13 repelling beads joined by 22 springs

Classical beads a to m move in three dimensions. Each of the springs ab, aj, ak, am, bc, be, bi, cd, ch, cl, de, dg, dk, ef, em, fg, fh, fj, hi, hj, jk, kl has the energy r²/2, and each of the 78 pairs of beads adds 1/r³, r being their distance. Springs can cross. Enclose the lowest energy E₀.

Bounds are rounded outwards (lower ones down, upper ones up), the best c down, and energies in other dimensions up. Unless stated otherwise, gaps come from the printed bounds.

For any w > 0, 1/r³ ≥ m(w) − wr²/2 with m = (5/2)(w/3)^(3/5), and equality at w = 3/r⁵. Giving each pair a weight w leaves Σ m(w) plus a quadratic form in the positions, with the matrix Ω = L − L(w), where L is the springs' graph Laplacian and L(w) that of the weights. So Ω ⪰ 0 proves E₀ ≥ Σ m(w).

Equal weights. The degrees are 4, 4, 4, 4, 4, 4, 2, 4, 2, 4, 4, 2, 2, and det(λ − L) = λ(λ − 3)²(λ² − 8λ + 9)(λ² − 8λ + 13)(λ³ − 11λ² + 35λ − 29)². Its lowest nonzero root, 1.2907, must cover the eigenvalue 13w of L(w), so w = 0.09928 (rounded down) and E₀ ≥ 25.22.

Paths. There are 22, 42, 14 pairs at graph distances D = 1, 2, 3. Try w = c/D⁵. By Cauchy–Schwarz a pair's r² is at most D times the sum of r² along a shortest path, so it loads each spring there by c/D⁴, shared equally among such paths. The loads, divided by c, are
ab ch dk ef: 1 + 5/16 + (4/3)/81 = 1.329
bc be cd de: 1 + 4/16 + (13/6)/81 = 1.2767
ak fh: 1 + 4/16 + 2/81 = 1.2747
aj fj hj jk: 1 + 4/16 + 1/81 = 1.2623
bi cl dg em: 1 + 3/16 + (8/3)/81 = 1.2204
am fg hi kl: 1 + 3/16 + (7/3)/81 = 1.2163
Loads up to 1 keep Ω ⪰ 0, so c ≈ 0.752. The unrounded c gives m ≈ 1.0903, 0.1363, 0.0404 and E₀ ≥ 30.27. Testing Ω directly allows c = 0.857, for 32.73.

Free weights. E is convex in the Gram matrix of the beads, so its minimum in 12 dimensions is easy to find, and its unrounded distances give the best w, here rounded down.
pairs | D | r | w | m | r in 3D
ab ch dk ef | 1 | 1.424 | 0.511 | 0.8644 | 1.33–1.43
aj fj hj jk | 1 | 1.356 | 0.653 | 1.0014 | 1.32–1.82
ak fh | 1 | 1.356 | 0.655 | 1.0033 | 1.33–1.35
am fg hi kl | 1 | 1.349 | 0.671 | 1.0179 | 1.33–1.37
bc be cd de | 1 | 1.398 | 0.562 | 0.9152 | 1.31–1.98
bi cl dg em | 1 | 1.356 | 0.653 | 1.0014 | 1.35–1.37
ac bf dh ek | 2 | 2.076 | 0.0778 | 0.2794 | 1.40–2.40
ad bk cf eh | 2 | 2.053 | 0.0821 | 0.2886 | 1.38–2.41
ae bh ck df | 2 | 1.682 | 0.222 | 0.5242 | 1.55–1.75
af ah fk hk | 2 | 2.133 | 0.0678 | 0.2573 | 2.35–2.47
ai fm gk hl | 2 | 2.364 | 0.0405 | 0.1889 | 2.49–2.70
al fi gh km | 2 | 2.304 | 0.0462 | 0.2044 | 1.88–2.57
bd ce | 2 | 1.949 | 0.106 | 0.3364 | 2.11–2.12
bj cj dj ej | 2 | 1.959 | 0.104 | 0.3326 | 1.31–2.10
bl cg dm ei | 2 | 2.333 | 0.0433 | 0.1966 | 1.85–2.96
bm ci dl eg | 2 | 1.896 | 0.122 | 0.3660 | 1.79–2.48
gj ij jl jm | 2 | 2.279 | 0.0487 | 0.2110 | 1.87–2.80
ag fl hm ik | 3 | 2.907 | 0.0144 | 0.1016 | 2.69–3.28
bg cm di el | 3 | 2.837 | 0.0163 | 0.1094 | 2.56–3.16
gi lm | 3 | 3.325 | 0.00737 | 0.0679 | 3.25–3.46
gl gm il im | 3 | 2.969 | 0.0129 | 0.0951 | 2.82–3.59
Ω has the diagonal 0.891, 0.939, 0.939, 0.939, 0.939, 0.891, 0.311, 0.891, 0.311, 0.777, 0.891, 0.311, 0.311, and exact elimination finds only the positive pivots 0.891, 0.670, 0.699, 0.715, 0.451, 0.579, 0.03, 0.05, 0.03, 0.01, 0.02, 0.002. So E₀ ≥ 34.63. Weights of 14 digits (0.02 s) give 34.66, and with the best of 150 descents in 3D,
34.66 ≤ E₀ ≤ 36.59.

Relative to the upper bound, the gap is 31% with equal weights, 17% with paths, 11% with the best c and 5.3% with free weights. The relaxed optimum spans 4 dimensions (numerically), with Σx² = 8.35, 8.35, 6.98, 3.41 along its principal axes. The trial has Σx² = 10.9, 9.95, 8.07. Of the gap, from unrounded values, 7.0% is the quadratic form Ω, and the tangents lose 93.0%, led by the rows of bj (21.0%), bc (17.3%) and aj (12.8%). The best energies found in 1D (114.58) and in 2D (43.55) obey the same bound.